The Neumann gap of a polyomino of 14 squares

· · · · A ·
· B C D E F
· · · G H ·
I J K L M ·
N · · · · ·

With ∂ψ/∂n = 0 on the boundary of these 14 unit squares, the continuum −∇² has λ₁ = 0. Bound λ₂. How good are the upper bounds from its area and moments?

Bounds are rounded outwards (lower ones down, upper ones up). Widths and ratios come from the printed bounds.

Let m be the mean of ψ on a square. Over adjacent pairs, Σ(m − m′)² ≤ ∫|∇ψ|², and the variance within the squares is at most ∫|∇ψ|²/π². Adding the variances between and within them gives 1/λ₂ ≤ 1/a + 1/π², where a is the gap of the squares' graph Laplacian.

Dropping EH and LM leaves a tree. Join every pair of squares by its path. By Cauchy–Schwarz, 14/a is at most the largest total length of the paths through one link.

link | smaller side | sizes | each side's summed distances to it | total length
DG | ABCDEF | 6, 8 | 8, 18 | 6×8 + 8×8 + 6×18 = 220
GL | IJKLN | 5, 9 | 10, 17 | 5×9 + 9×10 + 5×17 = 220
KL | IJKN | 4, 10 | 6, 26 | 4×10 + 10×6 + 4×26 = 204
JK | IJN | 3, 11 | 3, 36 | 3×11 + 11×3 + 3×36 = 174
DE | AEF | 3, 11 | 2, 29 | 3×11 + 11×2 + 3×29 = 142
IJ | IN | 2, 12 | 1, 47 | 2×12 + 12×1 + 2×47 = 130
CD | BC | 2, 12 | 1, 31 | 2×12 + 12×1 + 2×31 = 98
GH | HM | 2, 12 | 1, 29 | 2×12 + 12×1 + 2×29 = 94
IN | N | 1, 13 | 0, 59 | 13 + 59 = 72
BC | B | 1, 13 | 0, 43 | 13 + 43 = 56
AE | A | 1, 13 | 0, 41 | 13 + 41 = 54
EF | F | 1, 13 | 0, 41 | 13 + 41 = 54
HM | M | 1, 13 | 0, 41 | 13 + 41 = 54

So a ≥ 7/110 and λ₂ ≥ 0.0632. The full Laplacian has the diagonal (1, 1, 2, 3, 4, 1, 3, 3, 2, 2, 2, 3, 2, 1). With 0.116 taken off it, the pivots are 0.884, 0.884, 0.753, 1.56, 2.11, 0.410, 1.82, 0.353, 1.88, 1.35, 1.15, −0.889, 13.5, 0.0014. Only L's is negative, so a > 0.116 and λ₂ ≥ 0.114. From above, try a bilinear ψ with these corner values:

  ·   ·   ·   · −10 −10   ·
  · −12 −11  −9  −9  −9  −9
  · −12 −11  −8  −7  −8  −9
 22  19  13   1  −4  −5   ·
 23  21  12   4  −2  −4   ·
 24  24   ·   ·   ·   ·   ·

Summed from A to N, ∫|∇ψ|² = (6 + 6 + 40 + 16 + 16 + 4 + 276 + 60 + 52 + 348 + 622 + 220 + 28 + 34)/6 = 288, ∫ψ² = (3252 + 4764 + 3442 + 2458 + 2458 + 2758 + 858 + 1326 + 16282 + 9678 + 2332 + 112 + 520 + 19060)/36 = 1925 and ∫ψ = −5/2. Without its mean, ψ gives λ₂ ≤ 0.150. On triangles of diameter h, Crouzeix–Raviart elements with Liu's correction, and conforming linear ones, give these lower and upper bounds:

h | edges | lower | upper | width/upper | time
1 | 97 | 0.125 | 0.151 | 17% | 10 ms
1/2 | 362 | 0.1320 | 0.1418 | 6.9% | 20 ms
1/4 | 1396 | 0.1347 | 0.1386 | 2.8% | 40 ms
1/8 | 5480 | 0.1358 | 0.1374 | 1.2% | 0.3 s (also bounding λ₃ to λ₆)

From the picture's lower left corner, the centroid is (43/14, 5/2), the variances of x and y are 1453/588 and 115/84, and their covariance is 13/14. So 2x + y, less its mean, gives λ₂ ≤ 0.335, which is 2.4 times the table's 0.1374. The disc of equal area (Szegő–Weinberger) gives 1.8412²π/14 ≤ 0.761, or 5.5 times.